One electron on the bare nuclei of C₅H₅F (SMILES C#CC(F)C=C)

The 11 nuclei of C₅H₅F are fixed by this idealized Z-matrix, in bohr and degrees:
C1
C2 C1 2.25
C3 C2 2.75 C1 180
F4 C3 2.6 C2 108
C5 C3 2.85 C2 110 F4 120
C6 C5 2.55 C3 125 C2 −120
H7 C1 2 C2 180
H8 C3 2.05 C2 111 F4 −115
H9 C5 2.05 C3 116 C2 60
H10 C6 2.05 C5 121 C3 180
H11 C6 2.05 C5 121 C3 0
One nonrelativistic electron in ℝ³ has H = −½Δ − Σ Zᵢ/rᵢ in atomic units. We enclose the deepest levels of this ion, C₅H₅F⁴³⁺.

Bounds are rounded outwards (lower ones down, upper ones up). Percentages come from the printed numbers.

Near a nucleus Z, the other 10 attract by Φ + U₁ + U₂ + …, where the multipole Uₗ has the angular mean square (Mₗrˡ)²/(2l+1), so M₁ is the field. Its 1s level should be near e = −Z²/2 − Φ. Distances are shown rounded, but all sums use them unrounded.
C1: Φ = 6/2.25 + 6/5 + 9/6.31 + 6/6.55 + 6/8.52 + 1/2 + 1/6.05 + 1/6.83 + 1/10.0 + 1/9.13 ≈ 7.936, so e ≈ −25.936. The fields, 1.2 from C2, 0.25 from H7, 0.24 from C3, 0.23 from F4 and 6 more, combine to M₁ = 1.65; M₂ = 0.757 and M₃ = 0.187.
C2: Φ = 6/2.25 + 6/2.75 + 9/4.33 + 6/4.59 + 6/6.64 + 1/4.25 + 1/3.98 + 1/5.22 + 1/8.29 + 1/7.22 ≈ 10.077, so e ≈ −28.077. The fields, 1.2 from C1, 0.79 from C3, 0.48 from F4, 0.29 from C5 and 6 more, combine to M₁ = 0.481; M₂ = 0.940 and M₃ = 0.127.
C3: Φ = 6/5 + 6/2.75 + 9/2.6 + 6/2.85 + 6/4.79 + 1/7 + 1/2.05 + 1/4.18 + 1/6.65 + 1/5.27 ≈ 11.411, so e ≈ −29.411. The fields, 1.3 from F4, 0.79 from C2, 0.74 from C5, 0.26 from C6 and 6 more, combine to M₁ = 1.05; M₂ = 0.310 and M₃ = 0.354.
F4: Φ = 6/6.31 + 6/4.33 + 6/2.6 + 6/4.47 + 6/5.21 + 1/8.19 + 1/3.71 + 1/6.31 + 1/7.26 + 1/4.62 ≈ 8.044, so e ≈ −48.544. The fields, 0.89 from C3, 0.32 from C2, 0.30 from C5, 0.22 from C6 and 6 more, combine to M₁ = 1.71; M₂ = 0.416 and M₃ = 0.132.
C5: Φ = 6/6.55 + 6/4.59 + 6/2.85 + 9/4.47 + 6/2.55 + 1/8.41 + 1/4.10 + 1/2.05 + 2×1/4.01 ≈ 10.047, so e ≈ −28.047. The fields, 0.92 from C6, 0.74 from C3, 0.45 from F4, 0.29 from C2 and 6 more, combine to M₁ = 1.12; M₂ = 0.505 and M₃ = 0.239.
C6: Φ = 6/8.52 + 6/6.64 + 6/4.79 + 9/5.21 + 6/2.55 + 1/10.3 + 1/6.11 + 1/3.97 + 2×1/2.05 ≈ 8.429, so e ≈ −26.429. The fields, 0.92 from C5, 0.33 from F4, 0.26 from C3, 0.24 from H10 and 6 more, combine to M₁ = 1.43; M₂ = 0.458 and M₃ = 0.205.

Cutting space into disjoint balls and their exterior, with Neumann conditions, lowers every level. For a nucleus alone in a ball of radius d, the slopes of hydrogen's regular s and p solutions at Zd give floors, in units of Z²: F (d = 1.1) has its first two levels above −0.501×81 and −0.142×81; C (d = 0.9) has its first two levels above −0.504×36 and −0.183×36; H (d = 0.6) has no level under −2.557. In C3's ball the others attract by at most Σ Z/(distance − 0.9) ≈ 6/4.1 + 6/1.85 + 9/1.7 + 6/1.95 + 6/3.89 + 1/6.1 + 1/1.15 + 1/3.28 + 1/5.75 + 1/4.37, which rounds up to 16.4. The exterior's potential is harmonic, so it is lowest on some ball's surface. For each ball, here are that attraction, the floors under its first two levels, and the floor under the potential on its surface.
ball | others | first | second | surface
C1 | 11.0 | −29.2 | −17.6 | −17.7
C2 | 14.2 | −32.4 | −20.8 | −20.9
C3 | 16.4 | −34.6 | −23.0 | −23.1
F4 | 11.5 | −52.1 | −23.1 | −19.7
C5 | 13.9 | −32.1 | −20.5 | −20.6
C6 | 11.5 | −29.7 | −18.1 | −18.2
H8 (the worst H) | 13.4 | −16.0 | – | −15.1
So at most 6 levels lie under ρ = −23.1, set by C3's surface, and the ground energy is at least −52.1, against −968 for the united atom.

With that count, Temple's lower bound lies about σ²/(−23.1 − e) under the energy of a trial function with variance σ². A plain 1s has σ² ≈ M₁²/Z² + 9M₂²/2Z⁴ + 45M₃²/Z⁶. The factor 1 + Σ Uₗ(1/(lZ²) + r/((l+1)Z)), over l ≤ L, cancels those multipoles and gains about 9M₁²/4Z⁴ + 15M₂²/2Z⁶ + 525M₃²/8Z⁸.
C1: σ² ≈ 1.65²/36 + 0.757²/288 + 0.187²/1037 ≈ 0.078, and with every remainder bounded it is at most 0.079, costing 0.079/2.84 = 0.028. Polarizing gains 0.0047 + 9.2×10⁻⁵ + 1.4×10⁻⁶, and leaves σ² ≤ 0.0032, 0.00036, 0.00029 for L = 1, 2, 3.
C2: σ² ≈ 0.481²/36 + 0.940²/288 + 0.127²/1037 ≈ 0.0095, and with every remainder bounded it is at most 0.0097, costing 0.0097/4.98 = 0.0019. Polarizing gains 0.00040 + 0.00014 + 6.3×10⁻⁷, and leaves σ² ≤ 0.0033, 4.4×10⁻⁵, 3.3×10⁻⁵ for L = 1, 2, 3.
C3: σ² ≈ 1.05²/36 + 0.310²/288 + 0.354²/1037 ≈ 0.031, and with every remainder bounded it is at most 0.032, costing 0.032/6.31 = 0.0051. Polarizing gains 0.0019 + 1.5×10⁻⁵ + 4.9×10⁻⁶, and leaves σ² ≤ 0.00050, 0.00020, 5.1×10⁻⁵ for L = 1, 2, 3.
F4: σ² ≈ 1.71²/81 + 0.416²/1458 + 0.132²/11810 ≈ 0.036, and with every remainder bounded it is at most 0.037, costing 0.037/25.4 = 0.0015. Polarizing gains 0.0010 + 2.4×10⁻⁶ + 2.7×10⁻⁸, and leaves σ² ≤ 0.00017, 9.8×10⁻⁶, 7.7×10⁻⁶ for L = 1, 2, 3.
C5: σ² ≈ 1.12²/36 + 0.505²/288 + 0.239²/1037 ≈ 0.036, and with every remainder bounded it is at most 0.036, costing 0.036/4.95 = 0.0073. Polarizing gains 0.0022 + 4.1×10⁻⁵ + 2.2×10⁻⁶, and leaves σ² ≤ 0.0011, 0.00013, 5.1×10⁻⁵ for L = 1, 2, 3.
C6: σ² ≈ 1.43²/36 + 0.458²/288 + 0.205²/1037 ≈ 0.058, and with every remainder bounded it is at most 0.059, costing 0.059/3.33 = 0.018. Polarizing gains 0.0036 + 3.4×10⁻⁵ + 1.6×10⁻⁶, and leaves σ² ≤ 0.0013, 0.00020, 0.00014 for L = 1, 2, 3.

Lehmann's method treats the 6 functions together: if (H−λ)(H−ρ) is negative on the span of m of them, m levels lie between λ and ρ. Terms between sites are bounded by Cauchy–Schwarz. This and Ritz's upper bounds take 0.8 s of interval arithmetic. The table has each level's enclosure without polarization, its widths before rounding as L grows, and the best enclosure.
level | near | L=0 | widths at L=1, 2, 3 | best | width/Φ
1 | F4 | [−48.5451, −48.5436] | 6×10⁻⁶, 3×10⁻⁷, 3×10⁻⁷ | [−48.5446487, −48.5446483] | 5×10⁻⁶%
2 | C3 | [−29.4160, −29.4108] | 8×10⁻⁵, 3×10⁻⁵, 8×10⁻⁶ | [−29.412840, −29.412831] | 8×10⁻⁵%
3 | C2 | [−28.0788, −28.0767] | 0.0007, 1×10⁻⁵, 8×10⁻⁶ | [−28.077327, −28.077318] | 9×10⁻⁵%
4 | C5 | [−28.0548, −28.0474] | 0.0002, 2×10⁻⁵, 1×10⁻⁵ | [−28.04969, −28.04967] | 0.0002%
5 | C6 | [−26.447, −26.428] | 0.0004, 6×10⁻⁵, 4×10⁻⁵ | [−26.43226, −26.43221] | 0.0006%
6 | C1 | [−25.964, −25.935] | 0.001, 0.0001, 0.0001 | [−25.9407, −25.9405] | 0.003%

The C levels spread over at least 3.47, from C3 up to C1. To more digits C1's e is in [−25.9356723, −25.9356722], so level 6 lies between 0.00482 and 0.00503 below it. The balls' −52.1 was 7.3% too low.